Density-matrix conditions for a six-site cluster with 11 bonds in the Hubbard model

The six sites have one orbital each, and the 11 bonds are 1–2–3–4–5, 1–3, 1–4, 2–4, 2–5, 2–6, 3–5 and 3–6. The Hamiltonian is H = −t Σ hᵢⱼ + Σ εᵢnᵢ + U Σ nᵢ↑nᵢ↓, where hᵢⱼ = Σσ (c†ᵢσ cⱼσ + h.c.) hops along a bond. Here t = −1 and U = 8, so energies are in units of |t|. The site energy εᵢ is −2 on sites 1 and 5, and 0 elsewhere.

We bound E₀, the lowest energy of this finite lattice model with five electrons and any spin, by minimizing ⟨H⟩ under conditions that every two-electron density matrix obeys. The dual solutions are verified in interval arithmetic.

Bounds are rounded outwards (lower ones down, upper ones up). Gaps, gains and their percentages come from the printed numbers, and those marked ≤ are rounded up.

The one-electron levels are −3.250, −2, −1.479, −1, 0.238 and 3.491, so five free electrons leave an open shell, with one in the orbital at −1.479. The best determinant found, with Sᶻ = 3/2, gives E₀ ≤ −7.581 and a Lanczos vector of spin 3/2 over 300 determinants gives E₀ ≤ −7.804, a correlation energy of 0.223.

Averaged over spin rotations and the four permutations of the sites that preserve H, the one- and two-electron density matrices have 153 distinct entries, which fix ⟨H⟩ and are tied by ⟨Σnᵢ⟩ = 5 and ⟨c†c(Σnᵢ − 5)⟩ = 0. Condition D asks for ⟨A†A⟩ ≥ 0 for every combination A of products cc, which gives blocks of 21 singlet and 15 triplet pairs. Alone, it lets all 10 electron pairs take the ground state of two electrons with the one-body terms divided by 4. That energy is at least −1.4116 for a singlet and −1.3126 for a triplet, so E₀ ≥ 10×(−1.4116) = −14.1160. This puts 3.58 electrons in one orbital.

Q does the same for c†c†, and G for c†c less a constant, with 36 charge and 36 spin operators. T1 and T2 ask for ⟨A†A + AA†⟩ ≥ 0 with A made of ccc or of c†cc, in which three-electron terms cancel; T2 has 216 spin-½ and 90 spin-3/2 operators. Symmetry splits the blocks further.

conditions | largest block | seconds | E₀ ≥ | gap/correlation energy
DQ | 12 | 0.06 | −8.956 | 517%
DG | 18 | 0.08 | −8.440 | 285%
DQG | 18 | 0.1 | −8.374 | 256%
DQG + T1 | 28 | 0.2 | −8.113 | 139%
DQG + T2 terms within a bond | 31 | 0.2 | −8.318 | 230%
DQG + T2 terms on any two sites | 46 | 0.2 | −8.255 | 202%
DQG + T1 + T2 | 88 | 0.7 | −7.978 | 78%
DQG at Sᶻ = ½, without the spin average | 35 | 0.4 | −8.280 | 213%

The optima found violate the missing conditions by these lowest eigenvalues, for A with a unit vector of coefficients over distinct products of spin orbitals.

optimum | Q (singlet, triplet) | G (charge, spin) | T1 (spin ½, 3/2) | T2 (spin ½, 3/2)
D | −1.4, −1.4 | −3.2, −5.4 | −1.5, −1.5 | −5.4, −5.4
DQ | imposed | −0.24, −0.38 | −0.23, −0.15 | −0.47, −0.46
DG | −0.034, ≥ 0 | imposed | −0.094, −0.023 | −0.13, −0.090
DQG | imposed | imposed | −0.079, −0.017 | −0.11, −0.073
DQG + T1 | imposed | imposed | imposed | −0.049, −0.030

A most violated T2 operator at the DQG optimum has 1%, 78% and 21% of its weight on one, two and three sites. Of the 0.396 that T1 and T2 gain together, T1 alone brings 66% and T2 within bonds 14%. Taking one block out of DQG lowers its unrounded bound by 1.319 for D's singlets, 0.194 for G's spin block, 0.066 for Q's singlets, 0.017 for D's triplets and 0.013 for G's charge block, and by under 0.001 for Q's triplets. Some of the uncertified optimal moments compare with the symmetry-averaged trial state's as follows.

moment | DQ | DQG | all five | trial state
⟨n₁⟩ | 0.904 | 0.920 | 0.917 | 0.922
⟨n₂⟩ | 0.807 | 0.795 | 0.797 | 0.779
⟨n₄⟩ | 0.807 | 0.797 | 0.775 | 0.752
⟨n₆⟩ | 0.773 | 0.774 | 0.799 | 0.846
⟨n₁↑n₁↓⟩ | 0.011 | 0.014 | 0.012 | 0.006
⟨n₂↑n₂↓⟩ | 0.007 | 0.010 | 0.018 | 0.019
⟨n₄↑n₄↓⟩ | 0.005 | 0.004 | 0.008 | 0.002
⟨n₆↑n₆↓⟩ | 0.003 | 0.004 | 0.009 | 0.010
⟨h₁₂⟩ | −0.454 | −0.406 | −0.392 | −0.346
⟨h₁₄⟩ | −0.622 | −0.504 | −0.394 | −0.283
⟨h₂₃⟩ | −0.173 | −0.308 | −0.381 | −0.442
⟨h₂₄⟩ | −0.441 | −0.421 | −0.481 | −0.533
⟨h₂₆⟩ | −0.787 | −0.677 | −0.617 | −0.576
⟨S₁·S₂⟩ | −0.128 | −0.126 | −0.069 | 0.109
⟨S₁·S₄⟩ | −0.219 | −0.091 | −0.016 | 0.165
⟨S₂·S₃⟩ | 0.085 | 0.082 | 0.126 | 0.123
⟨S₂·S₄⟩ | 0.023 | 0.018 | −0.005 | 0.074
natural occupation 2 | 1.510 | 1.306 | 1.231 | 1.000
natural occupation 3 | 0.893 | 0.949 | 0.987 | 1.000
natural occupation 4 | 0.509 | 0.734 | 0.747 | 0.999

As the electron number N varies, the first three rungs give these lower bounds.

N | best determinant | trial spin | E₀ ≤ | DQ | DG | DQG | last gap/correlation energy
2 | −5.49228 | 0 | −5.78909 | −5.78910 | −5.78910 | −5.78910 | ≤0.01%
3 | −6.788 | 1/2 | −7.127 | −7.379 | −7.194 | −7.192 | 19%
4 | −7.729 | 1 | −7.840 | −8.518 | −8.188 | −8.174 | 301%
5 | −7.581 | 3/2 | −7.804 | −8.956 | −8.440 | −8.374 | 256%
6 | −6.147 | 0 | −6.614 | −7.816 | −7.184 | −6.986 | 80%
7 | −0.682 | 1/2 | −1.331 | −3.022 | −3.542 | −2.143 | 125%